Is Seidl's plan optimal for three particles with a Lorentzian repulsion?

On a continuous line, the unit cells from x = 0 to 6 have constant densities ρ = A 0.1, B 0.45, C 0.95, D 0.95, E 0.45, F 0.1. Pairs at distance d repel with w = 9/(d² + 9). V is the least mean repulsion of any plan, a joint distribution of the 3 positions with density ρ.

Bounds on V are rounded outwards (lower ones down, upper ones up), and percentages come from the printed numbers. Numbers after “at least” are rounded down, and those after “within” up, as is the constant κ.

With ∫xρ = 9 and ∫x²ρ = 31.00, the mean d² of a pair is at most (31.00 − 81/3) = 4.00, which would need a fixed centre of mass. As w is falling and convex in d², V ≥ 2.076.

The running totals of ρ are 0.1, 0.55, 1.5, 2.45, 2.9, 3. Seidl's plan puts particles where they reach t, t + 1 and t + 2, for t uniform in (0, 1), moving linearly through
t | positions | repulsion, at the unrounded positions
0 | 0, 2.47, 3.53 | 1.906
0.1 | 1, 2.58, 3.63 | 2.239
0.45 | 1.78, 2.95, 4 | 2.404
0.5 | 1.89, 3, 4.11 | 2.404
0.55 | 2, 3.05, 4.22 | 2.404
0.9 | 2.37, 3.42, 5 | 2.239
1 | 2.47, 3.53, 6 | 1.906
Integrating over t gives V ≤ 2.278756. The plan would be optimal if w were convex in d, but w is concave below d ≈ 1.73. The tangent at d = 3 stays under w down to 0, and using it on that stretch makes w convex and gives V ≥ 2.154685. The two differ because neighbours come within 1.06.

A plan on cell centres becomes a continuous one, with the same distances, when all particles slide together across their cells. This one gives V ≤ 2.279:
probability | cells | d | repulsion, rounded
0.1 | ADD | 3, 3, 0 | 0.5000 + 0.5000 + 1.0000 = 2.0000
0.05 | BCE | 1, 3, 2 | 0.9000 + 0.5000 + 0.6923 = 2.0923
0.35 | BDD | 2, 2, 0 | 0.6923 + 0.6923 + 1.0000 = 2.3846
0.05 | BDE | 2, 3, 1 | 0.6923 + 0.5000 + 0.9000 = 2.0923
0.35 | CCE | 0, 2, 2 | 1.0000 + 0.6923 + 0.6923 = 2.3846
0.1 | CCF | 0, 3, 3 | 1.0000 + 0.5000 + 0.5000 = 2.0000

For a lower bound, take any plan and round each coordinate up or down at random, independently and without bias, to a mesh of spacing h. That adds a variance of h²/6 on average, so if w″ ≤ κ the repulsion rises by at most κh²/6 for each pair, or κh²/2 in all. Here w″ peaks at d² = 9, and κ = 0.0556 suffices. Whatever the plan, each cell's weight goes equally to its ends, giving node occupations m. So for any potential u on the nodes, the rounded plan costs at least the mesh bound, Σmu + min(repulsion − Σu), minimized over all their configurations. For h = 1, with an optimal u rounded:
x = 0, 1, 2, 3, 4, 5, 6: m = 0.05, 0.275, 0.7, 0.95, 0.7, 0.275, 0.05; u = 0, 0.332, 0.732, 0.84, 0.732, 0.332, 0
Rounded down, Σmu is 2.0054 and the minimum is 0.188, with particles at 0, 3 and 4.

Finer meshes, with upper bounds from sliding plans across cells of side h (the best of which stands for V in gap/V), give
h | nodes | mesh bound | κh²/2, rounded up | V ≥ | V ≤ | gap/V | time
1 | 7 | 2.193 | 0.028 | 2.165 | 2.279 | 5.1% | 0.01 s
1/2 | 13 | 2.2305 | 0.0070 | 2.2235 | 2.2523 | 1.3% | 0.02 s
1/4 | 25 | 2.2393 | 0.0018 | 2.2375 | 2.2450 | 0.33% | 0.02 s
1/8 | 49 | 2.24124 | 0.00044 | 2.24080 | 2.24260 | 0.080% | 0.05 s
1/16 | 97 | 2.24174 | 0.00011 | 2.24163 | 2.24210 | 0.021% | 0.2 s
1/32 | 193 | 2.241882 | 0.000028 | 2.241854 | 2.241971 | 0.0052% | 1 s

In the finest mesh plan, particles can coincide, and the centre of mass has variance 0.084, against 0.23 in Seidl's. A particle's mean distance to its nearest neighbour, by its cell, is (uncertified)
cell | A | B | C | D | E | F
Seidl's plan | 2.03 | 1.32 | 1.05 | 1.05 | 1.32 | 2.03
mesh plan | 2.79 | 1.73 | 0.50 | 0.50 | 1.73 | 2.79

The best of these bounds are 2.241854 ≤ V ≤ 2.241971, so Seidl's plan is too high by at least 1.6%. Changing the range in w = s/(d² + s), and taking the better of the mesh h = 1/16 and the bounds from Seidl's plan:
s | V ≥ | V ≤ | Seidl's plan | which is
1 | 0.9393 | 0.9394 | 0.9394 | optimal, as the tangent at d = 1 leaves w unchanged at all its distances
4 | 1.8112 | 1.8119 | 1.8213 | too high by at least 0.51%
25 | 2.6368 | 2.6372 | 2.6697 | too high by at least 1.2%
81 | 2.86734 | 2.86746 | 2.88473 | too high by at least 0.60%